Enclosing the natural occupation numbers of HOCu

HOCu lies in the yz plane, with z pointing from O to Cu and H on the +y side. It has O–H = 0.97 Å, O–Cu = 1.78 Å and ∠HOCu = 107°. Ĥ is the Coulomb Hamiltonian of 6 electrons (32 more are frozen) in 10 orbitals: 13a′² 5a″² 14a′² of Hartree–Fock (RHF) in def2-TZVP, and the span of their 7 most occupied MP2 natural virtuals. Its rounded integrals define a finite-basis problem, not the continuum one. Energies are in mEh, with totals counted from E(RHF) = −1714.385 Eh. The Fock levels are 13a′ −470 (58% on Cu), 5a″ −382 (90% on O), 14a′ −377 (67% on O), 15a′ 547, 16a′ 873, 6a″ 908, 17a′ 1188, 18a′ 1675, 7a″ 1800 and 19a′ 1915. Percentages are uncertified weights of orbitals on atoms and, below, of vectors in excitations i → a of the RHF determinant (only the largest are listed).

ψ is the lowest of 2528 ¹A′ states (in Cs), and n₁ ≥ … ≥ n₁₀ are the eigenvalues of its spin-summed one-electron density matrix. Given sharp floors L under its energy and β under the next level, bound them from the energies E and occupations of trial states φ: the normalized Møller–Plesset wavefunctions through a given order. Bounds are rounded outwards. Widths are taken from the printed bounds; other table entries, intermediate steps and diagnostics use unrounded values.

As an exception, sums of occupations come from their rounded bounds. The margin (±) from Weyl's inequality is rounded up.

The second ¹A′ level (78% 14a′ → 15a′), rounded down, is β = 527. A verified Cholesky factorization of Ĥ − β plus a rank-one term proves that only ψ lies below it (this step needs the whole matrix, and is not timed below). A converged Temple bound gives L ≈ −76.4072. By Eckart, the angle between φ and ψ has sin²θ ≤ (E − L)/(β − L). Half of any orbital's occupation is a probability, sin²α, and no measurement separates two states by more than their angle, so α moves by at most θ. By min–max this holds for each n_k.

Order 1 lies 2.9793 above L, so θ ≤ arcsin √(2.9793/603.407) ≈ 0.07033. Its n₄ = 0.0166 has α = 0.0912, so ψ's lies between 2 sin²(0.0912 − θ) and 2 sin²(0.0912 + θ), in [0.0008, 0.0518]. Its n₃ = 1.9797 has α = 1.4699, so ψ's lies between 2 sin²(1.4699 − θ) and 2 sin²(1.4699 + θ), in [1.941, 1.999]. Weyl's inequality with the trace distance gives only n₄ = 0.0166 ± 0.141, which does not even prove it positive. The last column divides by the uncertified true n₄ = 0.0213.
φ | dimension | ms to find φ | E − L | θ ≤ | true θ (uncertified) | n₃ of φ | of ψ | n₄ of φ | of ψ | width/n₄
RHF | 1 | <0.1 | 76.4 | 0.364 | 0.18 | 2 | [1.746, 2] | 0 | [0, 0.254] | 12
order 1 | 136 | 5 | 2.98 | 0.0704 | 0.035 | 1.9797 | [1.941, 1.999] | 0.0166 | [0.0008, 0.0518] | 2.4
order 2 | 1528 | 9 | 0.202 | 0.0184 | 0.0097 | 1.9755 | [1.966, 1.983] | 0.0200 | [0.013, 0.028] | 0.70
order 3 | 2528 | 14 | 0.0174 | 0.00538 | 0.0031 | 1.9746 | [1.9721, 1.9770] | 0.0209 | [0.0187, 0.0232] | 0.21
order 4 | 2528 | 18 | 0.00185 | 0.00176 | 0.0011 | 1.9744 | [1.9735, 1.9752] | 0.0211 | [0.0204, 0.0219] | 0.070

With order 4's θ ≤ 0.00176:
occupation | φ's natural orbital | in φ | α | in ψ
n₁ | 93% 13a′ | 1.9883 | 1.4943 | [1.9877, 1.9889]
n₂ | 100% 5a″ | 1.9763 | 1.4617 | [1.9755, 1.9771]
n₃ | 93% 14a′ | 1.9744 | 1.4573 | [1.9735, 1.9752]
n₄ | 73% 15a′ | 0.0211 | 0.1030 | [0.0204, 0.0219]
n₅ | 100% 6a″ | 0.0187 | 0.0968 | [0.0180, 0.0194]
n₆ | 76% 16a′ | 0.0072 | 0.0599 | [0.00674, 0.00759]
n₇ | 55% 18a′ | 0.0043 | 0.0462 | [0.00395, 0.00460]
n₈ | 100% 7a″ | 0.0036 | 0.0426 | [0.00334, 0.00394]
n₉ | 54% 19a′ | 0.0035 | 0.0418 | [0.00321, 0.00380]
n₁₀ | 86% 17a′ | 0.0026 | 0.0364 | [0.00239, 0.00291]

The weak occupations, from n₄ on, add up to [0.0580, 0.0642], while 6 less the others gives [0.0588, 0.0633]. Between 0.02 and 1.98, a common rule for choosing active orbitals, lie n₂ to n₄, and provably no others. Lowering L by 0.1 would widen n₄ to [0.016, 0.027], by 1 to [0.007, 0.042] and by 10 to [0, 0.105].